Stretching zero-point energy of singlet SiCl₂

Consider the 2 bonds of singlet SiCl₂, leaving out all other motion: 1 and 2 are Si–Cl (2.095 Å, a = 1.53 Å⁻¹). With Δrᵢ a bond's extension and aᵢ its Morse parameter, let xᵢ = aᵢΔrᵢ ∈ ℝ, pᵢ = −i∂/∂xᵢ and yᵢ = 1 − exp(−xᵢ). Wilson's kinetic matrix and B3LYP/def2-TZVPP force constants, rounded and without couplings under 0.4%, give symmetric matrices g and f. In cm⁻¹, H = p·gp + y·fy, with

p·gp = 2.54(p₁² + p₂²) − 0.59p₁p₂,
y·fy = 24300(y₁² + y₂²) + 5500y₁y₂.

Bound its lowest eigenvalue E. All claims are about this model, not about experiment.

Bounds, including any figure marked "at least" or "at most", are rounded outwards (lower ones down, upper ones up); within lower bounds, ε and d·η/2 are rounded up, and the bonds' energies down, while the full N is shrunk slightly. The percentages below come from the printed numbers.

Uncoupled, each bond would be a Morse oscillator with energy √(gᵢᵢfᵢᵢ) − gᵢᵢ/4, in all 2·247.804 = 495.608. Since |2gᵢⱼpᵢpⱼ| ≤ ε(gᵢᵢpᵢ² + gⱼⱼpⱼ²) for ε = |gᵢⱼ|/√(gᵢᵢgⱼⱼ), and likewise for f, paying for the cross terms leaves the shares (0.883, 0.883) of the gᵢᵢ and (0.886, 0.886) of the fᵢᵢ. So E ≥ 2·219.18 = 438.36, and with one quantum in bond 1 the next level is at least 873.36.

Completing a square with any vector field F(x) gives p·gp ≥ div F − F·g⁻¹F. Take F = N(y − η) for a matrix N with diagonal d, so that div F = Σdᵢ(1 − yᵢ), and put η = f⁻¹d/2. What remains is a quadratic form, and

E ≥ tr N − d·η/2 whenever f − Nᵀg⁻¹N ⪰ 0.

For N = diag(246.4, 246.4) that matrix has the pivots 70.4, 12.2, and E ≥ 492.8 − 1.13. The choice N = √(gf) makes the matrix vanish. Its trace is half the sum of the harmonic frequencies 492.9, 494.3, which before their rounding is at least 493.6015. It has d = (246.80, 246.80) and η = (0.00456, 0.00456), whose unrounded values give d·η/2 ≤ 1.1259. A rounded version that passes the test exactly is N = [246.79, −0.37; −0.37, 246.79], which gives 492.454.

From above, take the product of exp(−bᵢ(1 − mᵢ)xᵢ + bᵢyᵢ), with b = (97.81, 97.81) and means ⟨y⟩ = m = (0.00459, 0.00459). Its energy is 247.30 (kinetic) + 247.30 (variances) + 1.14 (m·fm). Ritz's method multiplies it by polynomials in y. Each distance below is to the best opposite bound, 492.481847 or 492.481891, relative to the anharmonic correction 1.1259.

method | bound | distance | time
N diagonal | ≥ 491.67 | 72% | 20 ms
N full (4 entries) | ≥ 492.4756 | 0.56% | 3 ms
degree 0 (1 function) | ≤ 495.8 | 295% | 10 ms
degree 2 (6 functions) | ≤ 492.516 | 3.0% | 10 ms
degree 4 (15 functions) | ≤ 492.48236 | 0.046% | 10 ms
degree 6 (28 functions) | ≤ 492.481891 | 0.0039% | 10 ms

Temple's inequality, with the variance 0.01668 at degree 6 and the next level's bound 873.36, gives E ≥ 492.481847. That beats the full N. So 492.481847 ≤ E ≤ 492.481891 for singlet SiCl₂, and the uncoupled value is too high by at least 3.1.

Relative to the diagonal, bonds 1 and 2 are coupled by −0.116 in g and 0.113 in f, and their y's have correlation −0.114 in the Ritz state. Ignoring it costs at most 0.82 from below (N diagonal) and at most 3.4 from above (a product).

Gaps and ratios use the printed bounds unless stated. Intermediate decimals and uncertified values are each rounded from full precision. The final lower bound is from Temple's inequality. The rounded N that is printed proves less.